Electrons at fillings 1/5, 4/11 and 4/7 of the lowest Landau level, with Rytova–Keldysh screening

Spin-polarized electrons on the infinite plane are confined to the lowest Landau level, with ν particles per flux quantum. Lengths are in magnetic lengths ℓ, and energies in e²/ℓ. The sheet is polarizable, with screening length 0.5. The pair potential is v(r) = ∫₀^∞ exp(−z) dz/√(r² + 0.25z²), with transform v̂(k) = 2π/(k(1 + 0.5k)). We bound ε, the least interaction energy per particle less the uniform mean field, in this projected model.

Bounds are rounded outwards: lower ones and their terms down, and upper ones (the trial states' energies) up. Gaps and percentages come from the printed numbers.

The guiding centres Rⱼ have a structure factor s = ⟨|Σⱼ exp(ik·Rⱼ)|²⟩/N ≥ 0, averaged over angles and without the mean density's peak. Write x = k² and [f] = ∫s f exp(−x/2) dx. A particle has on average aₘ = 2ν − 2(−1)ᵐ + [Lₘ] ≥ 0 partners of relative angular momentum m, with Laguerre's Lₘ(x). The statistics make aₘ = 0 for even m. Pairs of holes can't be negative in number either, so aₘ ≥ 8 − 4/ν for odd m. With U = v̂/(4π), ε = ε₀ + [U]/2, where ε₀ = −½∫U exp(−x/2) dx = −0.46687, rounded down. Since s ≥ 0, any W ≤ U has [W] ≤ [U]. A certificate is a W whose moment the constraints bound from below. Interval arithmetic proves each inequality for all x > 0.

Those are the pair constraints. For three-fermion operators O, ⟨O†O + OO†⟩ ≥ 0 gives matrix conditions on the same unknowns. T2 is for a pair with odd m and a hole with angular momentum j about it, up to some m + j. Its diagonal is aₘ/4 + [ψ] ≥ 1, where ψ = 2(i!/(i + l)!) xˡ Lᵢ⁽ˡ⁾(x)² exp(−x/2), i = min(m, j) and l = |m − j|. T1 is for three particles, up to some total angular momentum, and starts with 3a₁ + a₃ ≥ 16 − 16/(3ν).

ν = 1/5.
W = 0.3256L₀ + 0.0891L₁ + 0.0277L₂ + 0.0082L₃ = 0.4506 − 0.1691x + 0.0523x²/2 − 0.0082x³/6 ≤ U

x | 0.5 | 1 | 1.8 | 4 | 7.6 | 10 | 15
U | 0.5224 | 0.3333 | 0.2231 | 0.1250 | 0.0763 | 0.0613 | 0.0440
W | 0.3724 | 0.3063 | 0.2230 | 0.1051 | 0.0759 | 0.0079 | −0.8147

So [W] = 0.512 − 0.9012ν + 0.0891a₁ + 0.0082a₃, and ε ≥ −0.46687 + 0.16588 = −0.30099.

ν = 4/11. Use T2 for m = 1 and j = 2, with ψ = x(2 − x)² exp(−x/2). The optimum with pair constraints alone violates it, with a₁/4 + [ψ] = 0.971.
W = 0.2835L₀ + 0.06515L₁ + 0.0129L₂ + 0.0017L₃ + 0.0086ψ = 0.36325 − 0.09605x + 0.018x²/2 − 0.0017x³/6 + 0.0086ψ ≤ U

x | 0.5 | 1 | 2.6 | 4 | 7 | 10.6 | 15
U | 0.5224 | 0.3333 | 0.1717 | 0.1250 | 0.0814 | 0.0584 | 0.0440
W | 0.3250 | 0.2811 | 0.1716 | 0.1235 | 0.0802 | 0.0526 | 0.0033

So [W] ≥ 0.20578 + 0.0579a₁ + 0.0086(a₁/4 + [ψ] − 1) + 0.0017(3a₁ + a₃ − 4/3), and ε ≥ −0.46687 + 0.10289 = −0.36398.

ν = 4/7.
W = 0.2813L₀ + 0.0618L₁ + 0.0162L₂ + 0.0048L₃ = 0.3641 − 0.1086x + 0.0306x²/2 − 0.0048x³/6 ≤ U

x | 0.5 | 1 | 2 | 2.9 | 4 | 6.4 | 10 | 15
U | 0.5224 | 0.3333 | 0.2071 | 0.1586 | 0.1250 | 0.0873 | 0.0613 | 0.0440
W | 0.3135 | 0.2700 | 0.2017 | 0.1583 | 0.1233 | 0.0860 | 0.0081 | −0.5224

So [W] ≥ 0.12508 + 0.0474(a₁ − 1) + 0.0048(3a₁ + a₃ − 20/3), and ε ≥ −0.46687 + 0.06254 = −0.40433.

Upper bounds come from Hartree–Fock states. Uniform occupation gives νε₀, and each density wave adds its direct energy less its exchange.

State | ν = 1/5 | ν = 4/11 | ν = 4/7
uniform occupation | −0.0933 | −0.1697 | −0.2667
stripes | −0.2449 (period 5.1) | −0.3083 (period 4.3) | −0.3621 (period 4.2)
triangular Wigner crystal | −0.2793 | −0.3301 | −0.3737 (of holes)
triangular crystal of 2-particle bubbles | −0.2118 | −0.3061 | −0.3635 (of holes)

Optimized lower bounds follow, first from the pair constraints up to a given m, and last with one group of them left out.

Constraints | ν = 1/5 | ν = 4/11 | ν = 4/7 | Time
s ≥ 0 alone | −0.4669 | −0.4669 | −0.4669 | –
m ≤ 1 | −0.3256 | −0.3718 | −0.4077 | 0.04 s
m ≤ 3 | −0.3010 | −0.3659 | −0.4064 | 0.05 s
m ≤ 5 | −0.2949 | −0.3651 | −0.4053 | 0.05 s
m ≤ 7 | −0.2938 | −0.3651 | −0.4053 | 0.09 s
m ≤ 11 | −0.2938 | −0.3643 | −0.4049 | 0.09 s
m ≤ 15 | −0.2937 | −0.3642 | −0.4049 | 0.1 s
m ≤ 19 | −0.2935 | −0.3641 | −0.4049 | 0.1 s
pairs and T1 to 15 | −0.2935 | −0.3634 | −0.4032 | 0.2 s
pairs and T2 to 4 | −0.2935 | −0.3640 | −0.4047 | 0.1 s
pairs and T2 to 10 | −0.2932 | −0.3588 | −0.3965 | 0.7 s
pairs and T1 to 15 and T2 to 16 | −0.2922 | −0.3577 | −0.3956 | 2.1 s
m ≤ 19 without the statistics' zeros | −0.2936 | −0.3656 | −0.4059 | –
m ≤ 19 without aₘ ≥ 0 | −0.3618 | −0.3833 | −0.4049 | –
m ≤ 19 without hole pairs | – | – | −0.4106 | –

With gaps relative to the best trial state's gain over uniform occupation:
At ν = 1/5, −0.2922 ≤ ε ≤ −0.2793 (6.9%); T1 and T2 close 9.2% of the gap that pairs leave.
At ν = 4/11, −0.3577 ≤ ε ≤ −0.3301 (17%); T1 and T2 close 19% of the gap that pairs leave.
At ν = 4/7, −0.3956 ≤ ε ≤ −0.3737 (20%); T1 and T2 close 30% of the gap that pairs leave.

The first amplitudes at the relaxations' optima are uncertified, and 0 means under 0.0005.

m | 1 | 3 | 5 | 7
pseudopotential Vₘ | 0.419 | 0.271 | 0.215 | 0.184
ν = 1/5: aₘ with pair constraints | 0 | 0 | 0 | 0.83
with T1 and T2 | 0 | 0 | 0.35 | 1.11
in the best trial state | 0.01 | 0.17 | 0.71 | 1.38
ν = 4/11: aₘ with pair constraints | 0 | 1.10 | 4.73 | 0.67
with T1 and T2 | 0 | 2.16 | 2.15 | 1.05
in the best trial state | 0.41 | 1.70 | 2.13 | 1.38
ν = 4/7: aₘ with pair constraints | 1.00 | 3.17 | 3.74 | 1.00
with T1 and T2 | 1.18 | 3.28 | 2.39 | 1.68
in the best trial state | 1.56 | 2.66 | 2.56 | 1.95